C–H stretches of ethanethioic S-acid with 2 quanta

In ethanethioic S-acid (SMILES CC(=O)S), with the dihedral O–C–S–H near 0°, take 3 C–H bonds that share their C atom, namely those of the CH₃ group, and no other motion. With Δrᵢ a bond's extension and Morse parameters a = (1.91, 1.92, 1.92) Å⁻¹, let xᵢ = aᵢΔrᵢ ∈ ℝ, pᵢ = −i∂/∂xᵢ and yᵢ = 1 − exp(−xᵢ). Masses, angles and B3LYP/def2-SVP force constants, rounded, give in cm⁻¹

H = 66.1p₁² + 66.8(p₂² + p₃²) − 3.5(p₁p₂ + p₁p₃) − 3.13p₂p₃ + 37600y₁² + 36300(y₂² + y₃²) + 120(y₁y₂ + y₁y₃) + 300y₂y₃.

With eigenvalues E₀ ≤ E₁ ≤ … counted by multiplicity, enclose the cluster E₄ to E₉, in which the bonds share 2 quanta. All claims are about this model, not about experiment.

Bounds, including derived ones and the highest Ritz value, are rounded outwards (lower ones down, upper ones up), and the fraction paid for each cross term is rounded up. Percentages come from the printed numbers.

Uncoupled, the Morse levels are 3153.005(v + ½) − 66.1(v + ½)² for bond 1 and 3114.380(v + ½) − 66.8(v + ½)² for bonds 2, 3. In products of those states the cluster's diagonal energies are 10551.0 for |200⟩; 10643.6 for |110⟩, |101⟩; 10469.9 for |020⟩, |002⟩; 10604.1 for |011⟩. Moving one quantum gives elements such as ⟨200|H|110⟩ = −49.6, ⟨110|H|101⟩ = −28.1, ⟨110|H|020⟩ = −49.5, ⟨110|H|011⟩ = −36.3 and ⟨020|H|011⟩ = −38.4; for harmonic bonds 1 and 2 with a single quantum it would be −1.75·23.58 + 60/23.58 = −38.7, where 23.58 is the geometric mean of √(37600/66.1) and √(36300/66.8). The eigenvalues of this block are the usual local-mode estimate, and are not bounds.

To count levels, pay for each cross term out of its two squares (2|ab| ≤ a² + b²). That leaves (0.946, 0.949, 0.949) of the pᵢ² terms and (0.996, 0.993, 0.993) of the yᵢ² terms, so H is at least a sum of Morse oscillators with levels 3060.553(v + ½) − 62.5306(v + ½)² for bond 1 and 3023.286(v + ½) − 63.3932(v + ½)² for bonds 2, 3. It gives E₄ ≥ 10172.4, which is 246 too low. But it has just 10 states with at most 2 quanta, and the lowest of the others, |003⟩, proves E₁₀ ≥ 12815.3.

That is 2130 above the highest Ritz value in those 10 products, 10685.60, so Temple's inequality, with that Ritz vector's variance, gives E₉ ≥ 10680.99. For the other levels it would divide by spacings inside the cluster. Lehmann's method needs only the outer gap: if (H − λ)(H − 12815.3) is negative on a j-dimensional space, then E_(10−j) > λ. The table gives the distance between Lehmann's and Ritz's bounds before rounding, for three levels and for the widest in the cluster, which is also given relative to the cluster's spread of 265.

quanta in the basis | functions | E₀ | E₄ | E₉ | widest | widest/spread | time
≤ 2 | 10 | 0.057 | 7.9 | 4.6 | 7.9 | 3.0% | 40 ms
≤ 4 | 35 | 0.00046 | 1.1 | 0.51 | 1.1 | 0.42% | 60 ms
≤ 6 | 84 | 7.8×10⁻⁶ | 0.013 | 0.0084 | 0.013 | 0.0049% | 100 ms
≤ 8 | 165 | 4.5×10⁻⁷ | 0.00033 | 0.00022 | 0.00033 | 0.00012% | 400 ms

The best enclosures are 4640.30867 ≤ E₀ ≤ 4640.30868 and the following. The last column is the Ritz state's weight on products with all quanta in one bond, uncertified.

level | enclosure | block's eigenvalue | which is | weight
E₄ | [10418.7718, 10418.7722] | 10421.73 | too high | 0.72
E₅ | [10457.3310, 10457.3314] | 10459.57 | too high | 0.95
E₆ | [10516.7473, 10516.7477] | 10519.19 | too high | 0.85
E₇ | [10611.2734, 10611.2737] | 10612.97 | too high | 0.26
E₈ | [10681.6755, 10681.6758] | 10683.28 | too high | 0.05
E₉ | [10683.9076, 10683.9079] | 10685.46 | too high | 0.17

The same calculation encloses the lower clusters. The lowest 3 levels of a cluster span [123.97, 123.98] with 1 quantum and [97.975, 97.976] with 2. So for these C–H bonds the span provably shrinks from 1 to 2 quanta.

Gaps and ratios use the printed bounds unless stated. Intermediate decimals and uncertified values are each rounded from full precision.